The scattering length of the potential (1 + r + r²/3)e^(−r) in the s wave, bounded by its Born series

In the continuum in three dimensions, H = −∇² + g v(r) (ħ = 1, mass ½), with v(r) = (1 + r + r²/3)e^(−r). At zero energy and ℓ = 0 the radial function R approaches 1 − a/r. How tightly do N Born terms confine a at g = −0.22 and g = 1.5, and what changes with v multiplied by e^(−r)?

Bounds are rounded outwards (lower ones down, upper ones up), as is the limit on the eigenvalues x, but coefficients in formulas go to the nearest. Percentages, except shares of μ, come from the printed numbers.

Expand r R = Σ(−g)ⁿfₙ from the free solution f₀ = r. Later orders are bounded and solve −fₙ₊₁″ = v fₙ with fₙ₊₁(0) = 0. Then a = m₀g − m₁g² + m₂g³ − …, with mₙ = fₙ₊₁(∞).

v f₀ = (r + r² + r³/3)e^(−r)
f₁ = 16 − (16 + 11r + 3r² + r³/3)e^(−r)
m₀ = 16
v f₁ = (16 + 16r + 16r²/3)e^(−r) − (16 + 27r + 58r²/3 + 7r³ + 4r⁴/3 + r⁵/9)e^(−2r)
f₂ = 429/8 − (80 + 112r/3 + 16r²/3)e^(−r) + (211/8 + 88r/3 + 167r²/12 + 7r³/2 + 17r⁴/36 + r⁵/36)e^(−2r)
m₁ = 429/8 = 53.625
v f₂ = (429/8 + 429r/8 + 143r²/8)e^(−r) − (80 + 352r/3 + 208r²/3 + 160r³/9 + 16r⁴/9)e^(−2r) + (211/8 + 1337r/24 + 1249r²/24 + 979r³/36 + 155r⁴/18 + 5r⁵/3 + 5r⁶/27 + r⁷/108)e^(−3r)
f₃ = 11328568/59049 − (2145/8 + 1001r/8 + 143r²/8)e^(−r) + (92 + 268r/3 + 104r²/3 + 56r³/9 + 4r⁴/9)e^(−2r) − (7428503/472392 + 3957409r/157464 + 103927r²/5832 + 189659r³/26244 + 7925r⁴/4374 + 137r⁵/486 + 37r⁶/1458 + r⁷/972)e^(−3r)
m₂ = 11328568/59049 ≈ 191.8503
m₃ ≈ 692.0393, m₄ ≈ 2499.442, m₅ ≈ 9029.068, m₆ ≈ 32618.00

These are moments of a positive measure μ on the eigenvalues x of the Birman–Schwinger kernel K = √v (−∇²)⁻¹ √v, and a = ∫ g dμ/(1 + gx). Here Tr K = 5 and Tr K² = 27/2 = 13.5, which exceeds each x², so 0 < x < 1/0.27. For g > −0.27, Jensen's inequality for dμ shows that 16g/(1 + 429g/128) is below a for repulsion and above it for attraction. For x dμ it gives a ≤ 16g − (429g²/8)/(1 + 3.57763g). For (1 − 0.27x)dμ, whose mean is (m₁ − 0.27m₂)/(m₀ − 0.27m₁) ≈ 1.19995, it gives a ≥ 2.25032g/(1 + 1.19995g) + 13.7497g/(1 + 100g/27). With m₀m₂ − m₁² = 733016623/3779136, m₀m₃ − m₁m₂ ≈ 784.66 and m₁m₃ − m₂² ≈ 304.07, the two-point Gauss rule sharpens the first formula to (16g + 11.1010g²)/(1 + 4.04537g + 1.56768g²). Decimals are shown rounded, while these formulas, the Born sums and the bounds use unrounded ones. The tables use such rules for N moments, fixing nodes at the ends of the range as needed (Radau, Lobatto), and gaps are relative to a as found by direct integration.

At g = −0.22 the sector has no bound state, since 0.22 < 0.27:
N | Born sum | lower | upper | gap
1 | −3.520 | −19.1 | −3.5 | 97%
2 | −6.115 | −17.6 | −13.4 | 26%
3 | −8.158 | −17.01 | −15.70 | 8.2%
4 | −9.779 | −16.56 | −16.045 | 3.2%
5 | −11.07 | −16.095 | −16.05516 | 0.25%
6 | −12.09 | −16.0573 | −16.0555645 | 0.011%
Direct integration (uncertified) gives −16.0555708, so the four-term sum misses by 39% and the Gauss rule by 0.066%.

At g = 1.5 the series diverges, its radius being below m₀/m₁ ≈ 0.2984:
N | Born sum | lower | upper | gap
1 | 24.00 | 3.66 | 24.0 | 437%
2 | −96.66 | 3.98 | 5.60 | 35%
3 | 550.8 | 4.35 | 5.05 | 15%
4 | −2953 | 4.622 | 4.92 | 6.4%
5 | 16030 | 4.629 | 4.6621 | 0.71%
6 | −86820 | 4.65450 | 4.6607 | 0.13%
7 | 470500 | 4.65460 | 4.655069 | 0.010%
Direct integration (uncertified) gives 4.655011, so the upper bound has 89% of the slack at N = 4.

With v multiplied by e^(−r):
v f₀ = (r + r² + r³/3)e^(−2r)
f₁ = 7/8 − (7/8 + 9r/8 + r²/2 + r³/12)e^(−2r)
m₀ = 7/8 = 0.875
v f₁ = (7/8 + 7r/8 + 7r²/24)e^(−2r) − (7/8 + 2r + 23r²/12 + 23r³/24 + r⁴/4 + r⁵/36)e^(−4r)
f₂ = 1449/4096 − (35/64 + 35r/96 + 7r²/96)e^(−2r) + (791/4096 + 2087r/6144 + 193r²/768 + 25r³/256 + 23r⁴/1152 + r⁵/576)e^(−4r)
m₁ = 1449/4096 ≈ 0.3537598
m₂ ≈ 0.1540845, m₃ ≈ 0.06779191
Now Tr K = 5/8 = 0.625, so 0 < x < 1/1.6. For g > −1.6, 0.694715g/(1 + 0.347022g) + 0.180285g/(1 + 5g/8) ≤ a ≤ 7g/8 − (1449g²/4096)/(1 + 0.435563g). At g = −0.22 that is −0.211456 ≤ a ≤ −0.2114365, around the integrated −0.2114385214, a gap of 0.0092% instead of 8.2%. The Gauss rule (7g/8 + 0.0810299g²)/(1 + 0.496902g + 0.0247995g²) gives a ≤ −0.2114385145. Numerically, the largest x is 1/2.268 instead of 1/0.2768, and its share of μ 90% instead of 92%.